Onsager's bound for 80 line charges in a round harmonic trap

80 classical line charges (or point vortices) move in a plane: 25 of kind A (charge q = 2, stiffness s = 1), 20 of kind B (charge q = 1, stiffness s = 2), 10 of kind C (charge q = 1, stiffness s = 6) and 25 of kind D (charge q = 1, stiffness s = 8). A pair at distance r has the energy −qq′ ln r, and the trap gives each particle qsρ²/2, where ρ is its distance from the centre. Enclose the lowest energy E₀.

Bounds are rounded outwards (lower ones down, upper ones up). Percentage gaps come from the printed bounds.

Onsager's idea is to smear each charge over a disc of radius a. By Newton's theorem that can only lower the repulsions, and it adds the self-energy q²(1/8 − ½ ln a). The result is a charged fluid, whose energy is convex in its density, so it can't lie below the fluid's equilibrium.

The fluid. A layer that encloses the charge y balances at ρ² = y/s, and adds (y/2)(1 − ln(y/s)) per unit charge, whose integral is y²(3/8 − ¼ ln(y/s)). Stiffer kinds lie inside, with empty gaps between them.
kind | y | ρ | energy
D | 0 to 25 | 0 to 1.768 | 56.338
C | 25 to 35 | 2.041 to 2.415 | −92.112
B | 35 to 55 | 4.183 to 5.244 | −954.804
A | 55 to 105 | 7.416 to 10.247 | −6796.932
The total is −7787.510.

Smearing also raises a particle's trap energy by (1/4)qsa². The two costs are least at a² = q/s, when the disc has the fluid's density, and then total q²(3/8 − ½ ln a). The table uses the unrounded a.
kind | a | cost each | cost in all
A | 1.4142 | 0.80685 | 20.171
B | 0.7071 | 0.54829 | 10.966
C | 0.4082 | 0.82294 | 8.229
D | 0.3536 | 0.89486 | 22.372
Subtracting 61.738 gives E₀ ≥ −7849.25.

The best of 300 numerical descents gives −7849.25 ≤ E₀ ≤ −7845.92. Its particles lie at these ρ:
kind | fluid | crystal | 2a | median distance to the nearest particle of any kind
A | 7.42–10.25 | 25 at 8.89 | 2.83 | 2.23
B | 4.18–5.24 | 20 at 4.71–4.72 | 1.41 | 1.48
C | 2.04–2.42 | 10 at 2.21–2.22 | 0.82 | 0.80
D | 0.00–1.77 | 3 at 0.34–0.44, 8 at 0.81–0.99, 14 at 1.35–1.58 | 0.71 | 0.61

Overlapping discs account for 15.8% of the gap (uncertified, from unrounded values): 25 AA pairs within 2.83, the closest at 2.23 (15.2%) and 41 DD pairs within 0.71, the closest at 0.59 (0.6%). The rest is the smeared crystal's energy above the fluid's. Relative to Σq² = 155, the gap is 2.1%. Other shapes, each at its best size, do no better:
smearing | lower bound | gap
hollow rings | −7856.8 | 7.0%
Gaussian clouds | −7852.25 | 4.1%
discs of one radius, 0.665 | −7877.2 | 20%